Bound states of a waveguide link with two leads

· · · · · · A ·
· · · B C D E F
· · · · · G · ·
· · · · H I J ·
· K L M N O P ·
← Q · · R · S →
· · · · T · · ·

A to T are unit squares. Each arrow continues its row or column to infinity. With hard walls, bound the eigenvalues λₙ of −∇² below the continuum.

Bounds are rounded outwards (lower ones down, upper ones up). Gaps and binding energies come from the printed numbers.

The leads are 1 wide, so the continuum's edge is π² = 9.869604. Hersch's method gives each shared border its own number p, and adds p∫ψ² over that border to the energy on one side and −p∫ψ² on the other, which changes nothing in total. Each piece then separates into intervals with these Robin coefficients at their ends (∞ at walls), and λ₁ is at least the lowest piece's level. The table gives each interval's two coefficients and its ground state, with rounded constants and coordinates measured within the piece, and adds up the exact levels, each rounded down.

piece | x ends: ground state | y ends: ground state | level ≥
A | (∞, ∞): sin(πx) | (−2.6, ∞): sinh(2.57(1−y)) | 9.86 − 6.61 = 3.25
B | (∞, −2.6): sinh(2.57x) | (∞, ∞): sin(πy) | −6.61 + 9.86 = 3.25
C | (2.6, −2.6): exp(2.6x) | (∞, ∞): sin(πy) | −6.76 + 9.86 = 3.10
D | (2.6, 1.7): cos(1.75x − 0.98) | (−1, ∞): (1−y) | 3.06
E | (−1.7, 2.6): sinh(1.67(1−x) + 0.76) | (∞, 2.6): sin(2.40y) | −2.81 + 5.74 = 2.93
F | (−2.6, ∞): sinh(2.57(1−x)) | (∞, ∞): sin(πy) | −6.61 + 9.86 = 3.25
G | (∞, ∞): sin(πx) | (−2.6, 1): cosh(2.61(1−y) + 0.40) | 9.86 − 6.83 = 3.03
H | (∞, −0.7): sin(0.921x) | (−0.2, ∞): sin(1.43(1−y)) | 0.84 + 2.05 = 2.89
I | (0.7, 1): cos(1.21x − 0.52) | (0, 2.6): cos(1.15y) | 1.47 + 1.33 = 2.80
J | (−1, ∞): (1−x) | (0.2, ∞): sin(1.69(1−y)) | 2.85
K | (∞, −1.6): sinh(1.43x) | (1.8, ∞): sin(2.25(1−y)) | −2.04 + 5.04 = 3.00
L | (1.6, −2.6): cosh(2.61x + 0.71) | (∞, ∞): sin(πy) | −6.80 + 9.86 = 3.06
M | (2.6, −2.6): exp(2.6x) | (∞, ∞): sin(πy) | −6.76 + 9.86 = 3.10
N | (2.6, −0.1): sin(1.08x + 0.39) | (2.6, 0.2): sin(1.27y + 0.45) | 1.17 + 1.61 = 2.78
O | (0.1, 0.2): cos(0.539x − 0.18) | (∞, 0): sin(πy/2) | 0.29 + 2.46 = 2.75
P | (−0.2, ∞): sin(1.43(1−x)) | (1.8, −0.2): sin(0.890y + 0.46) | 2.05 + 0.79 = 2.84
Q | (2.66, ∞): sin(2.41(1−x)) | (∞, −1.8): sinh(1.68y) | 5.78 − 2.82 = 2.96
R | (∞, ∞): sin(πx) | (2.6, −2.6): exp(2.6y) | 9.86 − 6.76 = 3.10
S | (∞, 2.66): sin(2.41x) | (∞, −1.8): sinh(1.68y) | 5.78 − 2.82 = 2.96
T | (∞, ∞): sin(πx) | (∞, −2.6): sinh(2.57y) | 9.86 − 6.61 = 3.25

The leads at Q and S, with p = −2.66, have π² − 2.66² ≥ 2.79. So λ₁ ≥ 2.75.

Cutting off a lead 1.5 widths down with a Robin wall of coefficient κ leaves a tail that costs at least its threshold minus κ². So λₙ is at least the smaller of that and the cut region's n-th level, which finite elements bound by Lehmann–Goerisch. The same functions, with tails that decay at the rate κ, give upper bounds. Binding is the edge minus the upper bound.

n | κ | lower | upper | binding/edge | gap/binding
1 | 2.608 | 3.06134 | 3.06137 | 69.0% | 0.00044%
2 | 2.012 | 5.81992 | 5.82002 | 41.0% | 0.0025%
3 | 1.616 | 7.25682 | 7.25748 | 26.5% | 0.025%
4 | 1.395 | 7.92176 | 7.92199 | 19.7% | 0.012%
5 | 1.162 | 8.51801 | 8.51855 | 13.7% | 0.040%
6 | 0.7298 | 9.33634 | 9.33679 | 5.40% | 0.084%
7 | 0.5526 | 9.56385 | 9.56401 | 3.10% | 0.052%

Neumann cuts at the arrows' tails leave level 8 at or above 10.20, so exactly seven levels lie below the edge. The maps give the trial probabilities in percent (uncertified), with the sign of ψ, or ± where both signs matter.

n = 1, with under 1% in the leads:
 ·  ·  ·  ·  · <1  ·
 ·  · <1 <1 <1 <1 <1
 ·  ·  ·  ·  1  ·  ·
 ·  ·  · 10 32  8  ·
<1 <1 <1 14 26  9  ·
<1  ·  · <1  · <1  ·
 ·  ·  · <1  ·  ·  ·

n = 2, with under 1% in the leads:
  ·   ·   ·   ·   ·  <1   ·
  ·   ·  <1  <1  <1  <1  <1
  ·   ·   ·   ·  <1   ·   ·
  ·   ·   · +11  ±7 −13   ·
 <1  <1  +3 +34  ±8 −19   ·
 <1   ·   ·  +3   ·  −2   ·
  ·   ·   ·  <1   ·   ·   ·

n = 3, with under 1% in the leads:
  ·   ·   ·   ·   ·  +5   ·
  ·   ·  <1  +4 +39 +34  +3
  ·   ·   ·   · +10   ·   ·
  ·   ·   ·  <1  +2  <1   ·
 <1  <1  <1  −1  −1  −1   ·
 <1   ·   ·  <1   ·  <1   ·
  ·   ·   ·  <1   ·   ·   ·

n = 4, with 2% in the leads:
  ·   ·   ·   ·   ·  −1   ·
  ·   ·  <1  <1  −2  −5  −1
  ·   ·   ·   ·  +4   ·   ·
  ·   ·   ·  +5 +26  ±1   ·
 <1  <1  −3 −13  −5 −19   ·
 <1   ·   ·  −4   ·  −9   ·
  ·   ·   ·  <1   ·   ·   ·

n = 5, with 13% in the leads:
  ·   ·   ·   ·   ·  <1   ·
  ·   ·  <1  <1  <1  <1  <1
  ·   ·   ·   ·  <1   ·   ·
  ·   ·   ·  <1  <1  <1   ·
+37 +11  +1  <1  <1  <1   ·
+38   ·   ·  <1   ·  <1   ·
  ·   ·   ·  <1   ·   ·   ·

n = 6, with 3% in the leads:
  ·   ·   ·   ·   ·  +9   ·
  ·   ·  −1 −11 −21 +29  +8
  ·   ·   ·   · −10   ·   ·
  ·   ·   ·  <1  ±1  <1   ·
 <1  <1  <1  −1  +1  −1   ·
 <1   ·   ·  <1   ·  −4   ·
  ·   ·   ·  <1   ·   ·   ·

n = 7, with 30% in the leads (rounding makes the sum 98%):
  ·   ·   ·   ·   ·  <1   ·
  ·   ·  <1  −1  −1  +1  <1
  ·   ·   ·   ·  <1   ·   ·
  ·   ·   ·  +7  ±5  −7   ·
 <1  <1  −3  ±6  ±1  ±5   ·
 <1   ·   ·  −4   · +27   ·
  ·   ·   ·  <1   ·   ·   ·